A two-dimensional acceptor with heavy–light hole mixing

In effective atomic units H = ½p² + 0.2[(p_x² − p_y²)σ_x + 2p_xp_yσ_y] − 0.1σ_z − 1/r, with Pauli matrices σ for the two hole subbands. Enclose E, the second level with F_z = L_z + σ_z = 3, in the 2D continuum.

Bounds are rounded outwards (lower ones down, upper ones up), and each ε up to which W ≥ 0 is proved is rounded down. Gaps and percentages come from the printed numbers.

The bands' inverse masses are 0.6 and 1.4. At p = 0 the states σ_z = 1, −1 have energies −0.1 and 0.1, so the lowest edge is E₀ = −0.1. The kinetic energy is ½p·Gp for a 4×4 matrix G, whose symmetric choice has eigenvalues 0.2, 1 (×2) and 1.8. The momenta commute, so 0.4iε_abσ_z can be added to G_ab for free, which makes them 0.6 (×3) and 2.2.

The kinetic energy is at least 0.3p², and the sector's second Coulomb level has n = 7/2, so E ≥ −1/(2·0.6·3.5²) − 0.1 ≥ −0.16803.

To prove E ≥ ε, show that H − ε has at most one negative eigenvalue. For a share t of the kinetic energy, write H − ε = [t(p² + λ²)/2 − 1/r] + W. The bracket is diagonal in the Sturmians, which are Coulomb functions with the common exponent λ and ⟨1/r⟩ = 1. Its entries are tλn − 1, with n = radial nodes + |m| + ½, so only the first few are negative. W is a sum of squares ‖Xψ‖². Projecting each Xψ on a few Sturmians can only lower it, and leaves a finite matrix (Bazley–Fox).

Take t = 0.59, λ = 0.43 and ε = −0.15455, so that W = ½p·(G − 0.59)p + diag(0.0000045, 0.2000045). Drop the last term, which is positive. Let c₁ to c₈ be ψ's coefficients on (n, m, spin) = (5/2, 2, ↑), (7/2, 2, ↑), (9/2, 2, ↑), (9/2, 4, ↓), (11/2, 2, ↑), (11/2, 4, ↓), (13/2, 2, ↑), (13/2, 4, ↓). The bracket is nonnegative on all others, and on these it gives
  −0.36575c₁² − 0.11205c₂² + 0.14165c₃² + 0.14165c₄² + 0.39535c₅² + 0.39535c₆² + 0.64905c₇² + 0.64905c₈².
Projected on n ≤ 11/2, the term in p·(G − t)p adds
  0.2178(c₁ + 0.4153c₂ − 0.08296c₃ − 1.301c₄ − 0.1549c₅ − 0.5299c₆ − 0.07965c₇ − 0.2154c₈)²
  + 0.2456(c₂ + 0.4220c₃ + 0.07780c₄ − 0.3729c₅ − 1.276c₆ − 0.1918c₇ − 0.5188c₈)²
  + 0.2255(c₃ + (20√7/287)c₄ + 0.01190c₅ + 0.003352c₆ − 0.4545c₇ − (16√35/77)c₈)²
  + 0.01867(c₄ + 0.2548c₆ − 0.03511c₈)²
  + 0.006411(c₅ + (20√3/123)c₆ + (√2/2)c₇ + 0.6298c₈)²
  + 0.01624(c₆ + (√5/5)c₈)²
  + 0.002150(c₇)²
  + 0.01269(c₈)².
The sum has the diagonal −0.148, 0.171, 0.412, 0.538, 0.441, 0.874, 0.711, 1.08. Eliminating c₈ down to c₁ gives the pivots 1.08, 0.689, 0.837, 0.419, 0.517, 0.289, 0.0046, −0.360. With only one negative pivot, E ≥ −0.15455.

Now every square is projected on n ≤ N + 1. The upper bound is Rayleigh–Ritz's on n ≤ N, with its own λ, and both are checked in interval arithmetic.
N | functions | λ | t | lower | upper | gap/binding | seconds, given λ
7/2 | 2 | 0.45 | 0.54 | −0.156 | −0.1406 | 0.34 | 0.05
9/2 | 4 | 0.45 | 0.47 | −0.1479 | −0.1411 | 0.15 | 0.05
13/2 | 8 | 0.5 | 0.36 | −0.14504 | −0.14447 | 0.013 | 0.05
17/2 | 12 | 0.5 | 0.35 | −0.144800 | −0.144725 | 0.0017 | 0.06
23/2 | 18 | 0.6 | 0.24 | −0.1447563 | −0.1447501 | 1.4e-4 | 0.06
31/2 | 26 | 0.6 | 0.24 | −0.14475301 | −0.14475220 | 1.8e-5 | 0.06
43/2 | 38 | 0.8 | 0.13 | −0.144752334 | −0.144752302 | 7.2e-7 | 0.07
The binding energy obeys 0.044752302 ≤ E₀ − E ≤ 0.044752334, and relative gaps use its lower end. The earlier lower bounds fall short of the best upper one by 52% (heaviest mass) and 22% (the worked projection).

At N = 31/2 and λ = 0.6, a small t leaves more Sturmians with tλn < 1, and a large t makes W ≥ 0 fail sooner:
t | 1/(tλ) | W ≥ 0 is proved up to ε = | lower
0.02 | 83.3 | −0.10360 | none found
0.06 | 27.8 | −0.11080 | none found
0.1 | 16.7 | −0.11800 | −0.1447535
0.24 | 6.94 | −0.14320 | −0.14475301
0.41 | 4.07 | −0.17380 | −0.1739

The best Ritz function's moments (uncertified) are ⟨1/r⟩ ≈ 0.0951, ⟨r⟩ ≈ 14.6, ⟨p²⟩ ≈ 0.115 and ⟨σ_z⟩ ≈ 0.972. The weights of abs(m) = 2 and 4 are 0.9859 and 0.0141.

Other levels, bounded the same way:
sector | level | lower | upper | level − E ≥ | ≤
F_z = 1 | 1 | −2.39490 | −2.39463 | −2.25015 | −2.24987
F_z = 0 | 1 | −0.400501 | −0.400497 | −0.255749 | −0.255744
F_z = 2 | 1 | −0.351798 | −0.351796 | −0.207046 | −0.207043
F_z = 3 | 1 | −0.186831 | −0.186829 | −0.042079 | −0.042076

Varying the coefficient of −σ_z:
coefficient of −σ_z | E₀ | binding at least | at most
0 | 0 | 0.053040 | 0.053046
0.05 | −0.05 | 0.046871 | 0.046872
0.1 | −0.1 | 0.044752 | 0.044753
0.2 | −0.2 | 0.043092 | 0.043093
0.4 | −0.4 | 0.042041 | 0.042042